The π population of N1 in 3-fluoropyridine from energy bounds alone

3-Fluoropyridine, C₅H₄FN, is the planar ring N–CH–C(F)–CH–CH–CH, numbered 1 to 6 in that order, with F7 on C3. The ring atoms lie on a circle in the yz plane, with z pointing from its centre to N1 and numbers increasing from +z towards +y, and outside bonds are radial. It has N1–C2 = 1.33, C2–C3 = 1.40, C3–C4 = 1.39, C4–C5 = 1.40, C5–C6 = 1.40, C6–N1 = 1.33, C3–F7 = 1.34 and C–H = 1.09 Å. Ĥ is the Coulomb Hamiltonian of 8 π electrons (42 more are frozen) in 7 orbitals: π₁² π₂² π₃² π₄² of Hartree–Fock (RHF) in cc-pVDZ, and the 3 virtual π combinations closest to the STO-3G space. Its rounded integrals define a finite-basis problem, not the continuum one. Energies are in mEh, with totals counted from E(RHF) = −345.565 Eh. The Fock levels are π₁ −703 (84% on F7), π₂ −546 (28% on N1), π₃ −391 (38% on C4), π₄ −351 (27% on C6), π₅ 199 (33% on C4), π₆ 213 and π₇ 435. Percentages are uncertified weights of orbitals on atoms and, below, of vectors in excitations i → a of the RHF determinant (only the largest are listed).

ψ is the lowest of 490 ¹A′ states (in Cs), and A is the π population of N1, the number of electrons in its atomic orbital. Operators are projected on these states. Atomic orbitals are the valence STO-3G functions, projected on the active orbitals and Löwdin-orthogonalized. Enclose ⟨A⟩ in ψ from the concavity of the lowest energy of Ĥ + λA, using a sharp floor under the second level and these trial states, found anew at each λ in fixed orbitals: configuration interaction truncated by excitation rank. Bounds are rounded outwards. Widths are taken from the printed bounds; other table entries, intermediate steps and diagnostics use unrounded values.

As exceptions, the worked example's bounds on ⟨A⟩, its δ, each λ* and ratios quoted in the text come from the printed numbers. The Ritz bound U is rounded up, and Temple's L down.

Shell by shell, RHF gives 2×0.0025 (π₁) + 2×0.2816 (π₂) + 2×0.2709 (π₃) + 2×0.0034 (π₄) ≈ 1.117. A's spectrum lies between A₋ = 0 and A₊ = 2. With ψ as a trial state, the lowest ¹A′ level of Ĥ + λ(A − 1.12) obeys E₀(λ) ≤ E₀(0) + λ(⟨A⟩ − 1.12). So ⟨A⟩ is enclosed by a Ritz bound U ≥ E₀(0) and Temple's L = E − σ²/(β − E) ≤ E₀(±λ), where E and σ are a trial state's mean energy and spread. β is the second level (at λ = 0, 46% π₄ → π₅) rounded down, and is proved by an untimed Cholesky factorization after lifting the lowest state. λ is in mEh.

CISDT (255 functions) has U = −68.1. At λ = 200, L = −100.22 − 64.428²/(139 + 100.22) ≈ −117.6, so ⟨A⟩ ≥ 1.12 + (−117.6 + 68.1)/200 ≈ 0.87. At λ = −200, L = −91.03 − 59.062²/(148 + 91.03) ≈ −105.7, so ⟨A⟩ ≤ 1.12 + (−68.1 + 105.7)/200 ≈ 1.31.
λ | E | σ | β | L | ⟨A⟩
−1000 | −565.3 | 83.8 | −366 | −600.6 | ≤ 1.66
−500 | −218.0 | 43.5 | 10 | −226.3 | ≤ 1.44
−200 | −91.0 | 59.1 | 148 | −105.7 | ≤ 1.31
−100 | −72.8 | 67.2 | 165 | −91.8 | ≤ 1.36
−50 | −68.8 | 69.9 | 168 | −89.4 | ≤ 1.55
0 | −68.2 | 71.4 | 168 | −89.8 | –
50 | −71.0 | 71.5 | 165 | −92.8 | ≥ 0.62
100 | −77.3 | 70.4 | 159 | −98.3 | ≥ 0.81
200 | −100.2 | 64.4 | 139 | −117.6 | ≥ 0.87
500 | −250.4 | 46.1 | −5 | −259.2 | ≥ 0.73
1000 | −688.0 | 92.0 | −471 | −727.0 | ≥ 0.46

Summed over excited states, the uncertified curvature −E₀″(0) is χ = 2×0.258²/437 (43% π₃ → π₅) + 2×0.251²/568 (17% π₃ → π₇) + 2×0.214²/584 (22% π₃ π₄ → π₅ π₆) + 2×0.237²/683 (59% π₂ → π₇) + … ≈ 0.00132. If the uncertainty δ = U − L(0) = 21.7 and χ stayed constant, ±λ would give a width of 2δ/λ + χλ, which is least, 0.48, at λ* = √(43.4/0.00132) ≈ 180. Of the actual 0.44, rounding aside, about 61% comes from curvature, 31% from the errors of L and the rest from the error of U.

For each trial space, trying round λ in a range set by λ*, the excitation gap and A's spread, and with the width in units of 0.0213, the distance from RHF's 1.1167 to the uncertified true 1.0954:
trial | dimension | ms each | δ | λ* | best λ tried | lower | upper | width
RHF | 1 | <0.1 | 330 | 710 | ±200 | A₋ | A₊ | 94
CISD | 91 | 0.7 | 26 | 200 | ±200 | 0.78 | 1.39 | 29
CISDT | 255 | 3 | 22 | 180 | ±200 | 0.87 | 1.31 | 21
CISDTQ | 420 | 8 | 0.39 | 24 | ±20 | 1.062 | 1.128 | 3.1
CISDTQ5 | 480 | 11 | 0.37 | 24 | ±20 | 1.063 | 1.127 | 3.0

From CISDT to CISDTQ5, δ shrinks 59-fold and the width 6.9-fold. Of the uncertified shift, −0.0213, changes of occupation (chiefly π₂ −0.037, π₃ −0.080, π₄ −0.080, π₅ +0.085 and π₆ +0.080) supply −0.0022. The other −0.0191 is off-diagonal, A_pq times the density matrix, with its largest terms from π₃–π₅ (2×0.278×(−0.0133) ≈ −0.0074), π₂–π₃ (2×0.276×(−0.0103) ≈ −0.0057) and π₂–π₅ (2×0.284×(−0.00827) ≈ −0.0047).